A local average in the repulsive lattice gas on a two-dimensional net with coordination 4

The infinite net has sites A and B in each cell (x,y). The bonds are A–A(1,0), A–B, A–B(0,−1), B–B(0,1) and their translates, where a bare letter means cell 0. Each site holds n = 0 or 1 particles. The Boltzmann weight has a factor (1/6)^(nᵢnⱼ) for each bond and (2/3)^nᵢ for each site. Bound ⟨nᵢ⟩ on site B, averaged over the lattice's symmetries, in any periodic Gibbs state.

Bounds are rounded outwards (lower ones down, upper ones up), and the gaps between them come from the printed numbers.

Averaging over lattice symmetries keeps a state Gibbs. In a Gibbs state any finite set of free sites has Boltzmann probabilities given its boundary (the Dobrushin–Lanford–Ruelle equations), but the boundary's distribution is unknown. So any quantity's average lies between its least and greatest conditional mean, and terms that average to zero by symmetry may be added to it first. The tables give these conditional means, with one boundary state for each distinct row of means, and in each ⟨X⟩ is the wanted average.

Let site 0 = B be free, with the boundary 1 = A, 2 = A(0,1), 3 = B(0,1), 4 = B(0,−1). Take X = n₀ and Y = (n₃ + n₄)/2. By symmetry ⟨X⟩ = ⟨Y⟩.
boundary | odds 0:1 | X | Y | X − (1/21)(X − Y) | X − (3/11)(X − Y)
0000 | 3:2 | 2/5 | 0 | 0.381 | 16/55
0001 | 9:1 | 1/10 | 1/2 | 0.119 | 0.209
0011 | 54:1 | 1/55 | 1 | 0.065 | 0.286
0100 | 9:1 | 1/10 | 0 | 0.095 | 0.073
0101 | 54:1 | 1/55 | 1/2 | 0.041 | 0.150
0111 | 324:1 | 1/325 | 1 | 0.051 | 0.275
1100 | 54:1 | 1/55 | 0 | 4/231 | 0.013
1101 | 324:1 | 1/325 | 1/2 | 0.027 | 0.139
1111 | 1944:1 | 1/1945 | 1 | 0.048 | 0.273
X − (1/21)(X − Y) is least at 1100, so ⟨X⟩ ≥ 4/231. X − (3/11)(X − Y) is greatest at 0000, so ⟨X⟩ ≤ 16/55.

Let sites 0 = B(0,−1) and 1 = A be free, with the boundary 2 = A(0,−1), 3 = B, 4 = B(0,−2), 5 = A(1,0), 6 = A(−1,0). Take X = n₀, Y = (n₃ + n₄)/2, V = n₀n₁ and W = n₀n₂. By symmetry ⟨X⟩ = ⟨Y⟩ and ⟨V⟩ = ⟨W⟩.
boundary | odds 00:01:10:11 | X | Y | V | W | X − (3/11)(X − Y) − (13/7)(V − W) | X − (3/11)(X − Y) − (13/6)(V − W)
00000 | 27:18:18:2 | 4/13 | 0 | 2/65 | 0 | 0.167 | 0.157
00001 | 81:9:54:1 | 11/29 | 0 | 1/145 | 0 | 0.263 | 0.261
00011 | 486:9:324:1 | 65/164 | 0 | 1/820 | 0 | 0.286 | 0.2856
00100 | 81:54:9:1 | 2/29 | 1/2 | 1/145 | 0 | 0.174 | 0.172
00101 | 486:54:54:1 | 11/119 | 1/2 | 1/595 | 0 | 0.200 | 0.200
00111 | 2916:54:324:1 | 65/659 | 1/2 | 1/3295 | 0 | 0.208 | 0.207
01011 | 17496:54:1944:1 | 0.100 | 1/2 | 1/19495 | 0 | 0.209 | 0.209
01100 | 2916:324:54:1 | 11/659 | 1 | 1/3295 | 0 | 0.284 | 0.284
01101 | 17496:324:324:1 | 65/3629 | 1 | 1/18145 | 0 | 0.286 | 0.2856
01111 | 104976:324:1944:1 | 0.0181 | 1 | 9×10⁻⁶ | 0 | 0.286 | 0.2859
10000 | 81:54:9:1 | 2/29 | 0 | 1/145 | 2/29 | 0.1654 | 0.185
10001 | 486:54:54:1 | 11/119 | 0 | 1/595 | 11/119 | 0.236 | 0.264
10011 | 2916:54:324:1 | 65/659 | 0 | 1/3295 | 65/659 | 0.254 | 0.285
10100 | 486:324:9:1 | 1/82 | 1/2 | 1/820 | 1/82 | 0.166 | 0.169
10101 | 2916:324:54:1 | 11/659 | 1/2 | 1/3295 | 11/659 | 0.179 | 0.184
10111 | 17496:324:324:1 | 65/3629 | 1/2 | 1/18145 | 65/3629 | 0.183 | 0.188
11011 | 104976:324:1944:1 | 0.0181 | 1/2 | 9×10⁻⁶ | 0.0181 | 0.183 | 0.189
11100 | 17496:1944:54:1 | 11/3899 | 1 | 1/19495 | 11/3899 | 0.280 | 0.281
11101 | 104976:1944:324:1 | 0.00303 | 1 | 0.00001 | 0.00303 | 0.281 | 0.281
11111 | 629856:1944:1944:1 | 0.0031 | 1 | 2×10⁻⁶ | 0.0031 | 0.281 | 0.282
X − (3/11)(X − Y) − (13/7)(V − W) is least at 10000, so ⟨X⟩ ≥ 0.1654. X − (3/11)(X − Y) − (13/6)(V − W) is greatest at 01111, so ⟨X⟩ ≤ 0.2859.

Let sites 0 = B and 1 = B(0,1) be free, with the boundary 2 = A, 3 = A(0,1), 4 = B(0,−1), 5 = A(0,2), 6 = B(0,2). Take X = (n₀ + n₁)/2 and Y = (n₄ + n₆)/2. By symmetry ⟨X⟩ = ⟨Y⟩.
boundary | odds 00:01:10:11 | X | Y | X − (1/41)(X − Y) | X − (1/7)(X − Y)
00000 | 27:18:18:2 | 4/13 | 0 | 0.300 | 24/91
00001 | 81:9:54:1 | 13/58 | 1/2 | 0.231 | 0.2635
00010 | 81:9:54:1 | 13/58 | 0 | 0.219 | 0.192
00011 | 486:9:324:1 | 67/328 | 1/2 | 0.211 | 0.247
00101 | 486:54:54:1 | 11/119 | 1 | 0.115 | 0.222
00110 | 486:54:54:1 | 11/119 | 1/2 | 0.102 | 0.151
00111 | 2916:54:324:1 | 38/659 | 1 | 0.081 | 0.192
01000 | 486:54:54:1 | 11/119 | 0 | 0.090 | 0.079
01001 | 2916:54:324:1 | 38/659 | 1/2 | 0.068 | 0.121
01010 | 2916:54:324:1 | 38/659 | 0 | 0.056 | 0.049
01011 | 17496:54:1944:1 | 0.051 | 1/2 | 0.062 | 0.115
01101 | 17496:324:324:1 | 65/3629 | 1 | 0.042 | 0.158
01110 | 17496:324:324:1 | 65/3629 | 1/2 | 0.030 | 0.087
01111 | 104976:324:1944:1 | 0.011 | 1 | 0.035 | 0.152
11010 | 17496:324:324:1 | 65/3629 | 0 | 0.01747 | 0.015
11011 | 104976:324:1944:1 | 0.01058 | 1/2 | 0.023 | 0.080
11111 | 629856:1944:1944:1 | 0.003 | 1 | 0.027 | 0.145
X − (1/41)(X − Y) is least at 11010, so ⟨X⟩ ≥ 0.0174. X − (1/7)(X − Y) is greatest at 00000, so ⟨X⟩ ≤ 24/91.

Using every such identity gives a linear program for the boundary states' probabilities. Each row below adds one set of free sites, which replaces any that it contains. Gaps are relative to |⟨nᵢ⟩|, which is 0.201 at the last row's midpoint.
region added | unknowns | ⟨nᵢ⟩ ≥ | ⟨nᵢ⟩ ≤ | gap | time
each single site | 19 | 0.179 | 0.228 | 24% | 0.01 s
B, B(0,1) | 29 | 0.184 | 0.208 | 12% | 0.01 s
B(0,−1), A | 44 | 0.184 | 0.207 | 11% | 0.02 s
A, A(1,0) | 68 | 0.189 | 0.207 | 9.0% | 0.03 s
B, B(0,1), B(0,2) | 84 | 0.194 | 0.206 | 6.0% | 0.03 s
B(0,−1), A, B | 90 | 0.1949 | 0.2038 | 4.4% | 0.03 s
B, B(0,1), B(0,2), B(0,3) | 126 | 0.1951 | 0.2036 | 4.2% | 0.04 s
B, B(0,1), B(0,2), B(0,3), B(0,4) | 190 | 0.1955 | 0.2035 | 4.0% | 0.08 s
A, B, A(1,0), B(1,0), A(0,1), A(1,1) | 242 | 0.1990 | 0.2030 | 2.0% | 0.1 s
B(0,−1), A, B, A(1,0), B(1,0), A(0,1), A(1,1) | 648 | 0.1993 | 0.2018 | 1.2% | 3 s

In row 8, the range is [0.0164, 0.3279] from one region and its own symmetries alone, [0.1833, 0.2163] with identities between single sites and [0.1955, 0.2037] with those between pairs. With the weight (1/6)^(nᵢnⱼ) changed to w^(nᵢnⱼ), row 8 gives [0.1743, 0.1875] at w = 1/20, [0.1835, 0.1942] at w = 1/10, [0.2103, 0.2160] at w = 1/4 and [0.2384, 0.2412] at w = 2/5.